3-state Potts model on the diamond lattice, with J₁, J₂ and J₃

The infinite diamond lattice has sites (0,0,0), (1,1,1), repeated with periods (2,2,0), (2,0,2) and (0,2,2), with metric R² = x² + y² + z². Each site has one of 3 colours s, and H = Σ J δ(sᵢ, sⱼ), counting each pair once, with couplings labelled by symmetry class.

class | R² | example | pairs per site
1 | 3 | (0,0,0) to (1,1,1) | 2
2 | 8 | (0,0,0) to (2,2,0) | 6
3 | 11 | (0,0,0) to (−3,1,1) | 6

Bound the ground-state energy per site, E₀, for (J₁, J₂, J₃) = (−4, 3, 1), (5, 4, 1), (5, 2, 1), (12, −2, −5), (−8, 1, 3) and (10, 9, −1).

With spatial averages P = ⟨δ(sᵢ, sⱼ)⟩, the energy per site is E = 2J₁P₁ + 6J₂P₂ + 6J₃P₃. An inequality that holds in every state of a small cluster can be averaged over all the cluster's symmetry images. That makes it a linear constraint on these moments in any configuration, periodic or not. Below, a, b, c, … are the values on a cluster's sites, in order, and brackets give the classes of their pairs. Each step adds a constraint that the last optimum violates, and minimizes E again. The steps were picked from a wider search, with the final certificate known.

For (−4, 3, 1), E = −8P₁ + 18P₂ + 6P₃. Term by term, E ≥ −8 at the moments (P₁, P₂, P₃) = (1, 0, 0).
On the triangle a (0,0,0), b (2,2,0), c (1,1,1) [ac, bc in class 1; ab in 2], weights 1, 1, −1 give ⟨Σ N²⟩ = 3 − 4P₁ + 2P₂ ≥ 1, or L₁ = 1 − 2P₁ + P₂ ≥ 0. Here N is the total weight of the sites of one colour, and 3 integers with a given sum have the least Σ N² when as equal as possible. It was −1 at the last optimum; now linear programming gives E ≥ −4 at (1/2, 0, 0).
On the regular tetrahedron a (0,0,0), b (−2,2,0), c (−2,0,2), d (0,2,2) [all pairs in class 2], unit weights give ⟨Σ N²⟩ = 4 + 12P₂ ≥ 4+1+1, or L₂ = −1 + 6P₂ ≥ 0. It was −1; now E ≥ −5/3 at (7/12, 1/6, 0).
On the tetrahedron a (3,1,−1), b (2,−2,0), c (0,0,0), d (2,0,2) [bc, bd, cd in 2; ab, ac, ad in 3], unit weights give ⟨Σ N²⟩ = 4 + 6P₂ + 6P₃ ≥ 4+1+1, or L₃ = −1 + 3P₂ + 3P₃ ≥ 0. It was −1/2; now E ≥ −2/3 at (7/12, 1/6, 1/6).
On the tetrahedron a (0,0,0), b (2,2,0), c (1,1,1), d (2,0,2) [ac, bc, cd in 1; ab, ad, bd in 2], weights 1, 1, −1, 1 give ⟨Σ N²⟩ = 4 − 6P₁ + 6P₂ ≥ 1+1, or L₄ = 1 − 3P₁ + 3P₂ ≥ 0. It was −1/4; now E ≥ 0 at (1/2, 1/6, 1/6).
The certificate is E = (2/3)L₂ + 2L₃ + (8/3)L₄, in which no term is negative. From above, a search of periodic cells suggests colour 1 where x − z ≡ 0 mod 3; colour 2 for 1; otherwise colour 3 (6-site cell). Per cell 6 of 12, 6 of 36 and 6 of 36 pairs are alike, which matches the optimum, so E₀ = 0.
Relative to the ordering energy (a uniformly random configuration’s energy minus this one’s), 16/3, the gap went 150%, 75%, 31%, 13%, 0, and dropping one constraint reopens it to 13% (L₂), 19% (L₃) or 13% (L₄). For general couplings the multipliers are (J₁ + 3J₂ − 3J₃)/3 on L₂, 2J₃ on L₃ and −2J₁/3 on L₄. Varying J₃ alone, the proof holds for 0 ≤ J₃ ≤ 5/3.

For (5, 4, 1), E = 10P₁ + 24P₂ + 6P₃. With L₁ to L₄, E ≥ 5 at (0, 1/6, 1/6).
On the tetrahedron a (−1,1,−1), b (0,0,0), c (2,2,0), d (1,1,1) [ab, bd, cd in 1; ad, bc in 2; ac in 3], unit weights give ⟨Σ N²⟩ = 4 + 6P₁ + 4P₂ + 2P₃ ≥ 4+1+1, or L₅ = −1 + 3P₁ + 2P₂ + P₃ ≥ 0. It was −1/2; now E ≥ 20/3 at (1/6, 1/6, 1/6).
On the centred tetrahedron a (0,0,0), b (2,2,0), c (1,1,1), d (2,0,2), e (0,2,2) [ac, bc, cd, ce in 1; ab, ad, ae, bd, be, de in 2], unit weights give ⟨Σ N²⟩ = 5 + 8P₁ + 12P₂ ≥ 4+4+1, or L₆ = −1 + 2P₁ + 3P₂ ≥ 0. It was −1/6; now E ≥ 15/2 at (1/4, 1/6, 1/6).
On a (0,0,0), b (−2,2,0), c (1,1,1), d (−2,0,2), e (0,2,2) [ac, ce in 1; ab, ad, ae, bd, be, de in 2; bc, cd in 3], unit weights give ⟨Σ N²⟩ = 5 + 4P₁ + 12P₂ + 4P₃ ≥ 4+4+1, or L₇ = −1 + P₁ + 3P₂ + P₃ ≥ 0. It was −1/12; now E ≥ 8 at (1/8, 1/4, 1/8).
On a (1,−1,−1), b (3,1,−1), c (0,0,0), d (2,2,0), e (3,−1,1), f (1,1,1), g (2,0,2) [ac, bd, cf, df, eg, fg in 1; ab, ae, af, be, bf, cd, cg, dg, ef in 2; ad, ag, bc, bg, ce, de in 3], unit weights give ⟨Σ N²⟩ = 7 + 12P₁ + 18P₂ + 12P₃ ≥ 9+4+4, or L₈ = −5 + 6P₁ + 9P₂ + 6P₃ ≥ 0. It was −5/4; now E ≥ 17/2 at (1/4, 1/6, 1/3).
The certificate is E − 17/2 = (3/2)L₂ + 2L₆ + L₈. Take colour 1 where 3y + 2z ≡ 0, 3, 5, 8 mod 12; colour 2 for 2, 7, 10, 11; otherwise colour 3 (12-site cell). Per cell 6 of 24, 12 of 72 and 24 of 72 pairs are alike, which matches the optimum, so E₀ = 17/2.
Relative to the ordering energy, 40/3 − 17/2 = 29/6, the gap went 72%, 38%, 21%, 10%, 0, and dropping one constraint reopens it to 10% (L₂), 17% (L₆) or 10% (L₈). As P₃ = 1/3 − (1/2)L₆ + (1/6)L₈, any configuration within ε of E₀ has 1/3 − (1/4)ε ≤ P₃ ≤ 1/3 + (1/6)ε.

For (5, 2, 1), E = 10P₁ + 12P₂ + 6P₃. With L₁ to L₈, E ≥ 6 at (0, 1/3, 1/3).
The certificate is E − 6 = L₆ + L₈ + 2P₁. Take colour 1 where z ≡ 0 mod 3; colour 2 for 1; otherwise colour 3 (6-site cell). Per cell 0 of 12, 12 of 36 and 12 of 36 pairs are alike, which matches the optimum, so E₀ = 6.
Relative to the ordering energy, 28/3 − 6 = 10/3, dropping one constraint reopens the gap to 10% (L₆) or 32% (L₈). For general couplings the multipliers are 2J₂ − 3J₃ on L₆, J₃ on L₈ and 2J₁ − 4J₂ on P₁. Varying J₂ alone, the proof holds for 3/2 ≤ J₂ ≤ 5/2. Above 5/2 the structure is beaten by colour 1 where 3y + 2z ≡ 0, 3, 5, 8 mod 12; colour 2 for 2, 7, 10, 11; otherwise colour 3 (12-site cell), with moments (1/4, 1/6, 1/3).

For (12, −2, −5), E = 24P₁ − 12P₂ − 30P₃. With L₁ to L₈, E ≥ −42 at (0, 1, 1).
On (0,0,0), (−2,2,0), (1,1,1) [ac in 1; ab in 2; bc in 3], weights 1, −1, 1 give ⟨Σ N²⟩ = 3 + 2P₁ − 2P₂ − 2P₃ ≥ 1, or L₉ = 1 + P₁ − P₂ − P₃ ≥ 0. It was −1; now E ≥ −138/5 at (1/5, 1/5, 1).
On (0,0,0), (2,2,0), (3,−1,1) [ab in 2; ac, bc in 3], weights 1, 1, −1 give ⟨Σ N²⟩ = 3 + 2P₂ − 4P₃ ≥ 1, or L₁₀ = 1 + P₂ − 2P₃ ≥ 0. It was −4/5; now E ≥ −24 at (0, 1/3, 2/3).
On the tetrahedron a (0,0,0), b (2,2,0), c (3,−1,1), d (1,1,1) [ad, bd in 1; ab, cd in 2; ac, bc in 3], weights 1, 1, −1, 1 give ⟨Σ N²⟩ = 4 + 4P₁ − 4P₃ ≥ 1+1, or L₁₁ = 1 + 2P₁ − 2P₃ ≥ 0. It was −1/3; now E ≥ −45/2 at (1/4, 1/2, 3/4).
The certificate is E + 45/2 = 15L₉ + 3L₁₀ + (9/2)L₁₁. Take colour 1 where x + y − z ≡ 0, 5 mod 8; otherwise colour 2 (4-site cell). Per cell 2 of 8, 12 of 24 and 18 of 24 pairs are alike, which matches the optimum, so E₀ = −45/2.
Relative to the ordering energy, −6 + 45/2 = 33/2, the gap went 118%, 31%, 9.1%, 0, and dropping one constraint reopens it to 45% (L₉), 9.1% (L₁₀) or 9.1% (L₁₁). The simpler choice of colour 1 everywhere has moments (1, 1, 1), so the certificate's nonzero term is L₁₁ = 1, and it lies (9/2)·1 = 9/2 above the lower bound.

For (−8, 1, 3), E = −16P₁ + 6P₂ + 18P₃. With L₁ to L₁₁, E ≥ −10 at (1, 1, 0).
On the sites of L₉, weights −1, 1, 1 give ⟨Σ N²⟩ = 3 − 2P₁ − 2P₂ + 2P₃ ≥ 1, or L₁₂ = 1 − P₁ − P₂ + P₃ ≥ 0. It was −1; now E ≥ −26/3 at (2/3, 1/3, 0).
On the tetrahedron a (3,1,−1), b (0,0,0), c (1,−3,1), d (2,0,2) [bd in 2; ab, ad, bc, cd in 3; ac in a further class 6, with R² = 24], unit weights give ⟨Σ N²⟩ = 4 + 2P₂ + 8P₃ + 2P₆ ≥ 4+1+1, or −1 + P₂ + 4P₃ + P₆ ≥ 0. On a (2,0,−2), b (2,−2,0), c (4,0,0), d (1,1,1), e (0,2,2) [de in 1; ab, ac, bc in 2; ad, bd, cd in 3; ae, be, ce in 6], weights 1, 1, 1, 2, −1 give ⟨Σ N²⟩ = 8 − 4P₁ + 6P₂ + 12P₃ − 6P₆ ≥ 4+1+1, or 1 − 2P₁ + 3P₂ + 6P₃ − 3P₆ ≥ 0. Adding these two with weights 3 and 1 cancels P₆ and leaves −2 − 2P₁ + 6P₂ + 18P₃ ≥ 0, or L₁₃ = −1 − P₁ + 3P₂ + 9P₃ ≥ 0. It was −2/3; now E ≥ −61/8 at (11/16, 3/8, 1/16).
On a (2,0,−2), b (1,−1,−1), c (3,1,−1), d (2,−2,0), e (0,0,0), f (4,0,0), g (2,2,0), k (3,−1,1), l (1,1,1), m (0,−2,2), o (2,0,2), with [ab] for δ(a, b), add these lines, whose means follow the arrows:
  −6([ab] + [ac] + [bd] + [be] + [cf] + [cg] + [dk] + [el] + [fk] + [gl] + [ko] + [lo]) → −72P₁
  4([ad] + [ae] + [af] + [ag] + [df] + [eg] + [fg] + [fo] + [go]) + 2([de] + [do] + [eo]) − ([bc] + [bk] + [bl] + [ck] + [cl] + [kl]) − 4([dm] + [em] + [mo]) → 24P₂
  8([bm] + [km] + [lm]) + 4([ak] + [al] + [bf] + [bg] + [bo] + [dl] + [ek] + [fl] + [gk]) + 2([cd] + [ce] + [co]) → 66P₃
Over 3¹¹ states the least sum is −29, so L₁₄ = 29 − 72P₁ + 24P₂ + 66P₃ ≥ 0. It was −59/8; now E ≥ −200/33 at (19/33, 89/198, 5/198).
On the sites of L₁₄, add:
  −6([ab] + [ac] + [cf] + [cg] + [fk] + [gl]) − 8([bd] + [be] + [dk] + [el] + [ko] + [lo]) → −84P₁
  4([ad] + [ae] + [af] + [ag] + [df] + [eg] + [fg] + [fo] + [go]) + 2([de] + [do] + [eo]) + [bk] + [bl] + [kl] − 2([bc] + [ck] + [cl]) − 6([dm] + [em] + [mo]) → 21P₂
  13([bm] + [km] + [lm]) + 4([ak] + [al] + [bf] + [bg] + [bo] + [cd] + [ce] + [co] + [dl] + [ek] + [fl] + [gk]) → 87P₃
Over 3¹¹ states the least sum is −35, so L₁₅ = 35 − 84P₁ + 21P₂ + 87P₃ ≥ 0. It was −19/11; now E ≥ −1994/333 at (190/333, 563/1998, 161/1998).
The certificate is E + 1994/333 = (40/111)L₁₃ + (56/333)L₁₄ + (14/333)L₁₅. Take colour 1 at (0,0,0), (1,1,1); colour 2 at (0,2,2), (1,3,3); otherwise colour 3, with periods (2,0,2), (2,4,−2), (−2,4,2) (8-site cell). Per cell 10 of 16, 16 of 48 and 6 of 48 pairs are alike, and the moments are (5/8, 1/3, 1/8), so −1994/333 ≤ E₀ ≤ −23/4. The gap, (40/111)·(1/2) + (56/333)·(1/4) + (14/333)·(3/8) = 317/1332, comes from L₁₃ = 1/2, L₁₄ = 1/4 and L₁₅ = 3/8. The search did not close it.
Relative to the ordering energy, 8/3 + 23/4 = 101/12, the gap went 50%, 35%, 22%, 3.7%, 2.8%, and dropping one constraint widens it to 3.4% (L₁₃), 3.5% (L₁₄) or 3.7% (L₁₅). The simpler choice of colour 1 where x − z ≡ 0 mod 3; colour 2 for 1; otherwise colour 3 (6-site cell) has moments (1/2, 1/6, 1/6), so the certificate's nonzero terms are L₁₃ = 1/2, L₁₄ = 8 and L₁₅ = 11, and it lies (40/111)·(1/2) + (56/333)·8 + (14/333)·11 = 662/333 above the lower bound.

For (10, 9, −1), E = 20P₁ + 54P₂ − 6P₃. With L₁ to L₁₅, E ≥ 21/2 at (1/4, 1/6, 7/12).
On the sites of L₃, weights −1, 1, 1, 1 give ⟨Σ N²⟩ = 4 + 6P₂ − 6P₃ ≥ 1+1, or L₁₆ = 1 + 3P₂ − 3P₃ ≥ 0. It was −1/4; now E ≥ 11 at (1/4, 1/6, 1/2).
On a (2,0,−2), b (1,−1,−1), c (−1,1,−1), d (3,1,−1), e (2,−2,0), f (0,0,0), g (4,0,0), k (2,2,0), l (−1,−1,1), m (3,−1,1), o (1,1,1), p (2,0,2), add:
  3([cf] + [fl]) − 2([ad] + [bf] + [dg] + [dk] + [em] + [fo] + [gm] + [mp]) − 5([ab] + [be] + [ko] + [op]) → −30P₁
  8[bo] + 5([ak] + [bd] + [bm] + [dm] + [do] + [ep] + [mo]) + 3([bc] + [bl] + [cl] + [co] + [lo]) + 2([ae] + [af] + [ag] + [ef] + [eg] + [fk] + [fp] + [gk] + [gp] + [kp]) → 78P₂
  −2([bg] + [go]) − 3([ac] + [ck] + [el] + [lp]) − 5([am] + [ao] + [bk] + [bp] + [de] + [df] + [dp] + [eo] + [fm] + [km]) → −66P₃
  2([ap] + [ek] + [fg]) − 3([cd] + [lm]) → 0, in a further class 4, with R² = 16
Over 3¹² states the least sum is −26, so L₁₇ = 13 − 15P₁ + 39P₂ − 33P₃ ≥ 0. It was −3/4; now E ≥ 245/22 at (1/4, 1/6, 21/44).
The certificate is E − 245/22 = (47/22)L₂ + (125/11)L₆ + (2/11)L₁₇. Take colour 1 at (1,3,−5), (1,3,−1), (−4,0,0), (0,0,0), (1,3,3), (0,0,4), (1,3,7), (0,0,8); colour 2 at (−2,0,−2), (−1,1,−1), (−6,2,0), (0,4,0), (−3,1,1), (1,1,1), (3,3,1), (0,2,2), (2,2,4), (3,3,5), (0,2,6), (3,1,7); otherwise colour 3, with periods (2,4,−2), (−2,4,2), (8,0,8) (32-site cell). Per cell 16 of 64, 32 of 192 and 84 of 192 pairs are alike, and the moments are (1/4, 1/6, 7/16), so 245/22 ≤ E₀ ≤ 91/8. The gap, (2/11)·(21/16) = 21/88, comes from L₁₇ = 21/16. The search did not close it.
Relative to the ordering energy, 68/3 − 91/8 = 271/24, the gap went 7.7%, 3.3%, 2.1%, and dropping one constraint widens it to 9.8% (L₂), 33% (L₆) or 3.3% (L₁₇). The simpler choice of colour 1 where 2x + z ≡ 0, 5 mod 6; colour 2 for 3, 4; otherwise colour 3 (6-site cell) has moments (1/4, 1/6, 5/12), so the certificate's nonzero term is L₁₇ = 2, and it lies (2/11)·2 = 4/11 above the lower bound.

The searches whose results were kept took 4 s.